Weighted Anderson clusters for the spin-1 Heisenberg comb with biquadratic exchange

Each cell n ∈ ℤ has spins aₙ and bₙ of length 1 (ħ = 1), and

H = Σₙ [aₙ·aₙ₊₁ + 1.5 aₙ·bₙ − 0.25 (aₙ·aₙ₊₁)² − 0.375 (aₙ·bₙ)²].

Bound the ground-state energy per cell, e, by sharing each coupling among its copies in a finite cluster, equally and then optimally.

Gaps come from the printed, rounded bounds.

If the translates of K add up to H, then e is at least K's lowest level. All bounds are verified and rounded outwards. On the consecutive sites a₁, b₁, a₂, equal shares give

K = a₁·a₂ + (3/2) a₁·b₁ − (1/4) (a₁·a₂)² − (3/8) (a₁·b₁)².

For total spin 1, with a₁ + b₁ of length 0, 1 or 2, the matrix is [[−29/6, −3√3/4, −√5/12], [−3√3/4, −23/8, −√15/4], [−√5/12, −√15/4, −25/24]]. The sectors of K begin at −3.125 for total spin 0 (1 multiplet), −5.564 for 1 (3), −(5 + 4√7)/8 ≈ −1.948 for 2 (2) and 1.875 for 3 (1). The lowest is a root of 128λ³ + 1120λ² + 2466λ + 1095. So e ≥ −5.564.

On the consecutive sites a₁, b₁, a₂, b₂, a₃ (written a₁…a₃), equal shares give

K = (1/2) (a₁·a₂ + a₂·a₃) + (3/4) (a₁·b₁ + a₂·b₂) − (1/8) [(a₁·a₂)² + (a₂·a₃)²] − (3/16) [(a₁·b₁)² + (a₂·b₂)²].

The lowest sectors of K begin at −4.295 for total spin 0 (6 multiplets), −5.3883 for 1 (15), −4.370 for 2 (15) and −3.047 for 3 (10). So e ≥ −5.389.

The lowest multiplet has ⟨a₁·a₂⟩ = −0.66 and ⟨a₂·a₃⟩ = −1.17; ⟨a₁·b₁⟩ = −1.91 and ⟨a₂·b₂⟩ = −1.66; ⟨(a₁·a₂)²⟩ = 1.78 and ⟨(a₂·a₃)²⟩ = 2.30; ⟨(a₁·b₁)²⟩ = 3.74 and ⟨(a₂·b₂)²⟩ = 3.13. To first order, moving part of a positive coupling to a copy with a higher mean, or of a negative coupling to a copy with a lower mean, raises the level, though the joint optimum need not follow this for every copy. Optimizing and rounding gives

K = 0.6 a₁·a₂ + 0.4 a₂·a₃ + 0.1 a₁·b₁ + 1.4 a₂·b₂ − 0.1 (a₁·a₂)² − 0.15 (a₂·a₃)² − 0.1 (a₁·b₁)² − 0.275 (a₂·b₂)².

The lowest sectors of K begin at −4.652 for total spin 0, −5.281 for 1, −4.985 for 2 and −4.818 for 3. So e ≥ −5.281. This cluster's −5.280 in the table below uses the shares before rounding.

Matrix-product states of bond dimension χ give e ≤ −4.685 (χ = 2), −5.165 (χ = 4), −5.188 (χ = 8) and −5.194 (χ = 16 to 48). For 8 of the 13 clusters tried, picked by their results, the table has the lower bound with equal shares, that level's total spin, and the bound with optimized shares. A gap is the distance to −5.194 as a fraction of that bound's depth below the infinite-temperature energy of −5/6.

cluster | spins | states | equal shares | total spin | gap | optimized | gap | time
a₁b₁a₂ | 3 | 27 | −5.564 | 1 | 8.5% | −5.564 | 8.5% | 0.01 s
a₁…b₂ | 4 | 81 | −5.564 | 0 | 8.5% | −5.564 | 8.5% | 0.02 s
a₁…a₃ | 5 | 243 | −5.389 | 1 | 4.5% | −5.280 | 2.0% | 0.08 s
a₁…b₃ | 6 | 729 | −5.377 | 0 | 4.2% | −5.279 | 1.9% | 0.3 s
a₁…a₄ | 7 | 2187 | −5.326 | 1 | 3.0% | −5.231 | 0.85% | 0.3 s
a₁…b₄ | 8 | 6561 | −5.317 | 0 | 2.8% | −5.231 | 0.85% | 2 s
a₁…a₅ | 9 | 19683 | −5.294 | 1 | 2.3% | −5.210 | 0.37% | 8 s
b₁…b₅ | 9 | 19683 | −5.317 | 1 | 2.8% | −5.231 | 0.85% | 14 s

So −5.210 ≤ e ≤ −5.194. The lower bound comes from the row a₁…a₅, by a separate certificate that is not printed. Optimized, a₁…a₃ already beats the −5.294 of nine spins with equal shares. On a₁…a₄ optimizing gains 0.095. With the rest kept equal, reweighting aₙ·aₙ₊₁ alone recovers 50% of the unrounded gain; aₙ·bₙ alone, 63%; (aₙ·aₙ₊₁)² alone, 38%; (aₙ·bₙ)² alone, 61% (separate gains need not add up).

On a₁…a₅, the rounded shares below, listed from left to right, prove e ≥ −5.211. This cluster's −5.210 in the table above uses the shares before rounding. At the optimum, some state of the lowest level gives all copies of a term one mean. The means are uncertified.

term | copies' means at equal shares | new shares | common mean at the optimum | trial state
aₙ·aₙ₊₁ | −0.64, −0.64, −0.67, −1.17 | 0.15, 0.37, 0.35, 0.13 | −0.684 | −0.631
aₙ·bₙ | −1.92, −1.85, −1.83, −1.66 | 0, 0.44, 0.65, 0.41 | −1.833 | −1.852
(aₙ·aₙ₊₁)² | 1.76, 1.76, 1.78, 2.30 | −0.04, −0.09, −0.08, −0.04 | 1.796 | 1.756
(aₙ·bₙ)² | 3.78, 3.58, 3.54, 3.12 | −0.02, −0.1, −0.165, −0.09 | 3.539 | 3.589

Periodic rings have the uncertified energies per cell −5.0981 for 3 cells (above [−5.210, −5.194]), −5.2229 for 4 (below) and −5.1817 for 5 (above).

With coupling J on (aₙ·bₙ)², the cluster a₁…a₃ has these rounded best shares. The upper bounds use χ ≤ 16.

J | equal-share bound | shares of aₙ·aₙ₊₁ | aₙ·bₙ | (aₙ·aₙ₊₁)² | (aₙ·bₙ)² | e ≥ | e ≤
−0.1875 | −4.761 | 0.6, 0.4 | 0.1, 1.4 | −0.1, −0.15 | −0.1, −0.0875 | −4.651 | −4.538
−0.5625 | −6.047 | 0.6, 0.4 | 0, 1.5 | −0.1, −0.15 | −0.2, −0.3625 | −5.945 | −5.879
−0.75 | −6.727 | 0.6, 0.4 | −0.1, 1.6 | −0.1, −0.15 | −0.2, −0.55 | −6.634 | −6.583
−1.125 | −8.133 | 0.5, 0.5 | −0.1, 1.6 | −0.1, −0.15 | −0.3, −0.825 | −8.058 | −8.023